Delsarte–Yudin bounds for 120 axes on ℝP¹⁴ with the Coulomb repulsion 1/r

N = 120 undirected axes in ℝ¹⁵ act as classical particles. Two at an angle θ have the distance r = sin θ. The energy E sums 1/r over all 7140 pairs, and E₀ is its minimum.

Bounds are rounded outwards (lower ones down, upper ones up). Gaps come from the printed bounds.

With t = cos²θ, a pair has f(t) = 1/(1 − t)^(1/2). The zonal polynomials of ℝP¹⁴ are P₁ = (15t − 1)/14, P₂ = (323t² − 102t + 3)/224, P₃ = (3059t³ − 1995t² + 285t − 5)/1344, P₄ = (3105t⁴ − 3220t³ + 966t² − 84t + 1)/768, … By the addition theorem, each structure factor S_k = 1 + (1/60) Σ_pairs P_k(t) is a sum of squares. For h = Σ c_k P_k,
E = 7200 c₀ − 60 h(1) + Σ_pairs (f − h) + 60 Σ_(k≥1) c_k S_k,
so E₀ ≥ 7200 c₀ − 60 h(1) if h ≤ f and c₁, c₂, … ≥ 0.

Where should h touch f? The uniform moments are ⟨t^j⟩ = 1/15, 1/85, … If S₁ to S_m vanished, a particle's 119 partners would have Σ t^j = 120⟨t^j⟩ − 1 = 7, 7/17, … up to j = m. Rule m, the Gauss or Radau quadrature for these sums, puts w partners at each root t of a polynomial. As f's derivatives are nonnegative, its Hermite interpolant there is an h ≤ f. Each has c_k ≥ 0, and proves E₀ ≥ 60 Σ w f. The last column is the rule's own 1 + Σ w P_(m+1)(t), which no real configuration can make negative. All entries are calculated from the unrounded t and w.
m | polynomial | t (w) | f(t) | lower bound | S_(m+1)
1 | 17t − 1 | 1/17 (119) | 1.031 | 7359.74 | 0
The rule for m = 2 is the same. Rule 1 has S₃ = 1.5, S₄ = 0.81, S₅ = 1.1, S₆ = 0.99, S₇ = 1.0, and nothing negative up to k = 12, so by duality those degrees add nothing.

The tangent at t = 0.05 is, to 6 decimals,
h = 1.025978 + 0.539989(t − 0.05)
= 0.998979 + 0.539989t
= 1.034978 + 0.503989 P₁.
Here f − h = (t − 0.05)² f⁽²⁾(ξ)/2 ≥ 0, h(1) = 1.53897 and E₀ ≥ 7359.5.

The best of 471 numerical descents has, numerically, 120 inequivalent sites, with t from 0 to 0.146. Its verified energy gives 7359.74 ≤ E₀ ≤ 7363.25. Random positions average 7419.69, so the correlation energy (the amount that the upper bound saves) is 56.44. Relative to the correlation energy, the gap is 6.2% at degree 1.

Of the remaining gap of 3.51, Σ (f − h) supplies 99.9% (all shares are uncertified, and from unrounded values). Here the trial's pairs are assigned to the relaxed optimum's nearest shell in t:
r | partners, relaxed | partners, trial | share of gap
0.970 | 119 | 119 | 99.9%
The S_k supply 0.1%. Forbidding P_k at degree 1 adds the last column to the relative gap. A 0 means zero within the solvers' tolerance.
k | c_k | relaxed S_k | trial S_k | share of gap | loss
1 | 0.511 | 0 | 9.5×10⁻⁵ | 0.1% | 389%

No slack term can exceed the gap, so a ground state has every r ≥ 0.19 (by interval bounds on the last f − h; the trial's least is 0.924) and S₁ ≤ 3.51/(60c₁) ≤ 0.12.